Testing six moments of two qubits

X, Y, Z are Pauli matrices. Does any state have these means?
  (a) ⟨X₁⟩ = −0.1, ⟨Z₂⟩ = 0, ⟨X₁X₂⟩ = −0.1, ⟨X₁Z₂⟩ = 0.8, ⟨Y₁Y₂⟩ = 0.7, ⟨Z₁X₂⟩ = 1
  (b) ⟨X₁⟩ = −0.8, ⟨Z₂⟩ = −0.2, ⟨X₁X₂⟩ = −0.8, ⟨X₁Z₂⟩ = 0, ⟨Y₁Y₂⟩ = 0, ⟨Z₁X₂⟩ = −0.6
  (c) ⟨X₁⟩ = 0.1, ⟨Z₂⟩ = 0, ⟨X₁X₂⟩ = 0.8, ⟨X₁Z₂⟩ = 0.4, ⟨Y₁Y₂⟩ = −1, ⟨Z₁X₂⟩ = −0.6
  (d) ⟨X₁⟩ = 0.6, ⟨Z₂⟩ = −0.1, ⟨X₁X₂⟩ = 0.6, ⟨X₁Z₂⟩ = 0, ⟨Y₁Y₂⟩ = 0, ⟨Z₁X₂⟩ = 1

(a) For A = x₁·X₂ + x₂·X₁X₂ + x₃·X₁Z₂ + x₄·Z₁Z₂ + x₅·iY₂ with real x, every state has ⟨A†A⟩ = xᵀMx ≥ 0. Here Mᵢⱼ is the real part of ⟨Oᵢ†Oⱼ⟩, for the operators O in A:
  M₁₁ = 1; M₁₂ = ⟨X₁⟩; M₁₃ = 0; M₁₄ = 0; M₁₅ = −⟨Z₂⟩
  M₂₂ = 1; M₂₃ = 0; M₂₄ = −⟨Y₁Y₂⟩; M₂₅ = −⟨X₁Z₂⟩
  M₃₃ = 1; M₃₄ = 0; M₃₅ = ⟨X₁X₂⟩
  M₄₄ = 1; M₄₅ = ⟨Z₁X₂⟩
  M₅₅ = 1
With the given numbers, M = [[1, −0.1, 0, 0, 0], [−0.1, 1, 0, −0.7, −0.8], [0, 0, 1, 0, −0.1], [0, −0.7, 0, 1, 1], [0, −0.8, −0.1, 1, 1]]. No principal 2 × 2 minor is negative. Completing squares,
  10xᵀMx = (1/10)(10x₁ − x₂)² + (1/10)(10x₃ − x₅)² + (1/10)(−7x₂ + 10x₄ + 10x₅)² + (1/5)(5x₂ − x₅)² − (3/10)x₅².

The squared forms are independent, so a negative coefficient makes xᵀMx negative for some x, and no state has these means. For example, A = X₁X₂ − 3Z₁Z₂ + 4iY₂ demands 26 + 6⟨Y₁Y₂⟩ − 8⟨X₁Z₂⟩ − 24⟨Z₁X₂⟩ ≥ 0, but 26 + 6·0.7 − 8·0.8 − 24 = −0.2.

(b) With the given numbers, M = [[1, −0.8, 0, 0, 0.2], [−0.8, 1, 0, 0, 0], [0, 0, 1, 0, −0.8], [0, 0, 0, 1, −0.6], [0.2, 0, −0.8, −0.6, 1]]. Completing squares,
  5xᵀMx = (1/5)(−4x₁ + 5x₂)² + (1/5)(5x₃ − 4x₅)² + (1/5)(5x₄ − 3x₅)² + (1/45)(9x₁ + 5x₅)² − (5/9)x₅².

No state has these means: A = X₂ + X₁X₂ − 2X₁Z₂ − Z₁Z₂ − 2iY₂ demands 11 + 2⟨X₁⟩ + 4⟨Z₂⟩ + 2⟨Y₁Y₂⟩ + 4⟨X₁Z₂⟩ + 8⟨X₁X₂⟩ + 4⟨Z₁X₂⟩ ≥ 0, but 11 + 2·(−0.8) + 4·(−0.2) + 8·(−0.8) + 4·(−0.6) = −0.2.

(c) With the given numbers, M = [[1, 0.1, 0, 0, 0], [0.1, 1, 0, 1, −0.4], [0, 0, 1, 0, 0.8], [0, 1, 0, 1, −0.6], [0, −0.4, 0.8, −0.6, 1]]. Completing squares,
  10xᵀMx = (2/5)(5x₃ + 4x₅)² + (1/10)(10x₁ + x₂)² + (2/5)(5x₂ + 5x₄ − 3x₅)² − (1/10)(x₂ − 20x₅)² + 40x₅².

No state has these means: A = X₁X₂ + X₁Z₂ − 2Z₁Z₂ − iY₂ demands 7 + 4⟨Y₁Y₂⟩ + 2⟨X₁Z₂⟩ − 2⟨X₁X₂⟩ + 4⟨Z₁X₂⟩ ≥ 0, but 7 + 4·(−1) + 2·0.4 − 2·0.8 + 4·(−0.6) = −0.2.

(d) With the given numbers, M = [[1, 0.6, 0, 0, 0.1], [0.6, 1, 0, 0, 0], [0, 0, 1, 0, 0.6], [0, 0, 0, 1, 1], [0.1, 0, 0.6, 1, 1]]. Completing squares,
  10xᵀMx = 10(x₄ + x₅)² + (2/5)(3x₁ + 5x₂)² + (2/5)(5x₃ + 3x₅)² + (1/160)(32x₁ + 5x₅)² − (601/160)x₅².

No state has these means: A = X₁Z₂ + Z₁Z₂ − iY₂ demands 3 − 2⟨X₁X₂⟩ − 2⟨Z₁X₂⟩ ≥ 0, but 3 − 2·0.6 − 2 = −0.2.